The N–O midpoint density in trans-HNOH⁺ from energy bounds alone

HNOH⁺ is a chain H–N–O–H′ with dihedral angle τ (0° is cis), with z pointing from N to O and H in the yz plane on the +y side. It has N–H = 1.05 Å, N–O = 1.22 Å, O–H′ = 1.01 Å, ∠HNO = 106°, ∠H′ON = 111° and τ = 180°. Ĥ is the Coulomb Hamiltonian of 8 electrons (8 more are frozen) in 8 orbitals: 5a′² 6a′² 1a″² 7a′² of Hartree–Fock (RHF) in cc-pVDZ, and the 4 virtual combinations closest to the STO-3G space. Its rounded integrals define a finite-basis problem, not the continuum one. Energies are in mEh, with totals counted from E(RHF) = −130.060 Eh. The Fock levels are 5a′ −1106 (61% on O), 6a′ −1097 (43% on N), 1a″ −974 (73% on O), 7a′ −826 (61% on N), 2a″ −210 (73% on N), 8a′ 129 (62% on H′), 9a′ 204 (55% on H) and 10a′ 345 (53% on N). Percentages are uncertified weights of orbitals on atoms and, below, of vectors in excitations i → a of the RHF determinant (only the largest are listed).

ψ is the lowest of 924 ¹A′ states (in Cs), and A is the N–O midpoint density, the density of all electrons halfway between those nuclei (in a₀⁻³). Operators are projected on these states. Enclose ⟨A⟩ in ψ from the concavity of the lowest energy of Ĥ + λA, using a sharp floor under the second level and these trial states, found anew at each λ in fixed orbitals: configuration interaction truncated by excitation rank. Bounds are rounded outwards. Widths are taken from the printed bounds; other table entries, intermediate steps and diagnostics use unrounded values.

As exceptions, the worked example's bounds on ⟨A⟩, its δ, each λ* and ratios quoted in the text come from the printed numbers. The Ritz bound U is rounded up, and Temple's L down.

Shell by shell, RHF gives 0.32175 (frozen electrons) + 2×0.01359 (5a′) + 2×0.07980 (6a′) + 2×0.00705 (7a′) ≈ 0.5226. A's spectrum lies between A₋ = 0.321 and A₊ = 0.525. With ψ as a trial state, the lowest ¹A′ level of Ĥ + λ(A − 0.523) obeys E₀(λ) ≤ E₀(0) + λ(⟨A⟩ − 0.523). So ⟨A⟩ is enclosed by a Ritz bound U ≥ E₀(0) and Temple's L = E − σ²/(β − E) ≤ E₀(±λ), where E and σ are a trial state's mean energy and spread. β is the second level (at λ = 0, 91% 7a′² → 2a″²) rounded down, and is proved by an untimed Cholesky factorization after lifting the lowest state. λ is in mEh per a₀⁻³.

CISDTQ (625 functions) has U = −87.01. At λ = 1000, L = −91.759 − 21.922²/(209 + 91.759) ≈ −93.36, so ⟨A⟩ ≥ 0.523 + (−93.36 + 87.01)/1000 ≈ 0.5166. At λ = −2000, L = −80.573 − 17.915²/(263 + 80.573) ≈ −81.51, so ⟨A⟩ ≤ 0.523 + (−87.01 + 81.51)/2000 ≈ 0.5203.
λ | E | σ | β | L | ⟨A⟩
−10000 | −73.07 | 12.9 | 291 | −73.54 | ≤ 0.5217
−5000 | −75.43 | 15.4 | 281 | −76.10 | ≤ 0.5209
−2000 | −80.57 | 17.9 | 263 | −81.51 | ≤ 0.5203
−1000 | −83.39 | 19.0 | 252 | −84.47 | ≤ 0.5205
−500 | −85.09 | 19.7 | 245 | −86.26 | ≤ 0.5215
0 | −87.02 | 20.4 | 236 | −88.31 | –
200 | −87.87 | 20.6 | 231 | −89.21 | ≥ 0.5120
500 | −89.23 | 21.1 | 224 | −90.65 | ≥ 0.5157
1000 | −91.76 | 21.9 | 209 | −93.36 | ≥ 0.5166
2000 | −98.13 | 23.8 | 160 | −100.34 | ≥ 0.5163
5000 | −272.75 | 25.3 | −121 | −276.97 | ≥ 0.4850

Summed over excited states, the uncertified curvature −E₀″(0) is χ = 2×0.00529²/426 (73% 1a″ → 2a″) + 2×0.00567²/608 (42% 6a′ 7a′ → 2a″²) + 2×0.00609²/895 (48% 1a″² → 2a″²) + 2×0.00675²/1138 (25% 1a″ 7a′ → 2a″ 10a′) + … ≈ 1.10×10⁻⁶. If the uncertainty δ = U − L(0) = 1.30 and χ stayed constant, ±λ would give a width of 2δ/λ + χλ, which is least, 0.0034, at λ* = √(2.60/(1.10×10⁻⁶)) ≈ 1500. Of the actual 0.0037, rounding aside, about 53% comes from the errors of L, 43% from curvature and the rest from the error of U.

For each trial space, trying round λ in a range set by λ*, the excitation gap and A's spread, and with the width in units of 0.00377, the distance from RHF's 0.52263 to the uncertified true 0.51886:
trial | dimension | ms each | δ | λ* | best λ tried | lower | upper | width
RHF | 1 | <0.1 | 580 | 32000 | 2000, −20000 | A₋ | A₊ | 54
CISD | 87 | 0.4 | 44 | 8900 | 2000, −20000 | 0.484 | 0.525 | 11
CISDT | 299 | 3 | 24 | 6600 | 2000, −10000 | 0.500 | 0.524 | 6.4
CISDTQ | 625 | 15 | 1.3 | 1500 | 1000, −2000 | 0.5166 | 0.5203 | 0.98
CISDTQ5 | 837 | 35 | 0.26 | 690 | 500, −1000 | 0.5180 | 0.5196 | 0.42
CISDTQ56 | 913 | 53 | 0.0064 | 110 | ±100 | 0.51873 | 0.51898 | 0.066

From CISDTQ to CISDTQ56, δ shrinks 200-fold and the width 15-fold. The RHF value, 0.522625, is first excluded by CISDTQ, and CISDTQ56 proves that correlation in this space lowers ⟨A⟩ by 0.00364 to 0.00390 a₀⁻³. Of the uncertified shift, −0.00377, changes of occupation (chiefly 6a′ −0.026, 1a″ −0.074, 7a′ −0.026, 2a″ +0.088 and 10a′ +0.025) supply −0.00235. The other −0.00142 is off-diagonal, A_pq times the density matrix, with its largest terms from 6a′–10a′ (2×0.00799×(−0.0493) ≈ −0.00079), 6a′–7a′ (2×0.0237×(−0.00666) ≈ −0.00032) and 5a′–6a′ (2×0.0329×(−0.00385) ≈ −0.00025).

Varying N–O, with new orbitals but λ kept near its best value above, CISDTQ56 gives:
N–O | RHF value | β − U | δ | λ | lower | upper
1.10 Å | 0.701 | 366 | 0.0016 | ±50 | 0.69843 | 0.69854
1.22 Å | 0.5226 | 323 | 0.0064 | ±100 | 0.51873 | 0.51898
1.40 Å | 0.3388 | 265 | 0.032 | ±200 | 0.33167 | 0.33232
1.60 Å | 0.2091 | 169 | 0.098 | ±500 | 0.1979 | 0.1993
2.00 Å | 0.0819 | 83 | 0.14 | ±500 | 0.0712 | 0.0723

So ⟨A⟩ falls at each step from 1.10 Å to 2.00 Å.